Be³⁺ in a spherical cavity with a screening cloud and a Robin wall: Temple and Lehmann bounds

In atomic units, H = −½∇² − 4/r + 4.5 − 1.5r² acts in the 3D continuum region r < 1, with ∂ψ/∂r = ½ψ at r = 1. The terms after the first two are the potential of a uniform cloud of charge −3 that fills the ball. Enclose E, the second level with ℓ = 2. Levels are counted within that sector.

Bounds, including intermediate ones, are rounded outwards (lower ones down, upper ones up). Gaps and percentages come from the printed numbers.

If E < ρ ≤ E₃, the third level, then (H − E)(H − ρ) ≥ 0. That gives Temple's E ≥ ⟨H⟩ − variance/(ρ − ⟨H⟩) whenever ⟨H⟩ < ρ. A polynomial with two nodes whose local energy Hψ/ψ is proved to exceed 50.8 shows that E₃ does too. Rounding down, take ρ = 50.

Put r = x and write the radial function as r² f(x). On 0 < x < 1,
  Hf = [−x f″ − 6f′ − (8 − 9x + 3x³)f]/(2x).
The measure is x⁶ dx, and f needs f′(1) = −(3/2)f(1). The first three basis functions are
  f₁ = 5 − 3x,  Hf₁ = −11/x + 69/2 − (27/2)x − (15/2)x² + (9/2)x³
  f₂ = 7x − 5x²,  Hf₂ = −21/x + 7 + (103/2)x − (45/2)x² − (21/2)x³ + (15/2)x⁴
  f₃ = 9x² − 7x³,  Hf₃ = −63 + 48x + (137/2)x² − (63/2)x³ − (27/2)x⁴ + (21/2)x⁵
i, j | ⟨fᵢ, fⱼ⟩ | ⟨fᵢ, Hfⱼ⟩ | ⟨Hfᵢ, Hfⱼ⟩
1, 1 | 23/28 | 4475/1848 | 118561/16016
1, 2 | 55/72 | 1211/528 | 766289/96096
2, 2 | 71/99 | 1997/858 | 1429/117
1, 3 | 39/55 | 111301/51480 | 18119/2184
2, 3 | 443/660 | 39857/17160 | 117763/7488
3, 3 | 181/286 | 1897/780 | 8881183/388960

The 2×2 secular equation ε² − 25.8978ε + 67.3443 ≈ 0 has roots 2.9325 and 22.966 (rounded up), so E ≤ 22.966. Lehmann's vector, which maximizes the Temple bound, is near
  f = 13f₁ − 14f₂ = 65 − 137x + 70x²,
  Hf = 151/x + 701/2 − (1793/2)x + (435/2)x² + (411/2)x³ − 105x⁴,
with ⟨H⟩ = 2203587/95966 ≈ 22.96 and variance 30.23. Subtracting 30.23/27.04 ≈ 1.12 gives E ≥ 21.84.
The 3×3 secular equation ε³ − 79.2537ε² + 1433.04ε − 3545.51 ≈ 0 has roots 2.9320, 22.446 and 53.877 (rounded up), so E ≤ 22.446. Lehmann's vector is near
  f = 25f₁ − 39f₂ + 13f₃ = 125 − 348x + 312x² − 91x³,
  Hf = 544/x − 459/2 − 1722x + (3161/2)x² + (225/2)x³ − 468x⁴ + (273/2)x⁵,
with ⟨H⟩ = 586273/26088 ≈ 22.473 and variance 4.070. Subtracting 4.070/27.53 ≈ 0.148 gives E ≥ 22.325.

More polynomials close the gap, which is given relative to Δ = E₃ − E ≈ 28.5:
functions | Ritz upper | Temple with Ritz's vector | Lehmann lower | gap/Δ | seconds
2 | 23.0 | 21.8 | 21.8 | 0.042 | 0.002
3 | 22.45 | 22.29 | 22.32 | 0.0046 | 0.003
4 | 22.3937 | 22.3742 | 22.3850 | 3.1e-4 | 0.004
5 | 22.39061 | 22.39008 | 22.39027 | 1.2e-5 | 0.006
7 | 22.39053652 | 22.39053604 | 22.39053615 | 1.3e-8 | 0.01

At ρ = 50, raising the lower bound from 22.32 to 22.39053615 closes 54% of the 3-function gap.

Local-energy bounds on the lowest level at four values of ℓ:
ℓ | lower | upper
0 | −4.613 | −4.612
1 | −0.595 | −0.594
2 | 2.931 | 2.932
3 | 7.516 | 7.517
So E lies above the lowest levels of ℓ = 0, 1, 2 and 3.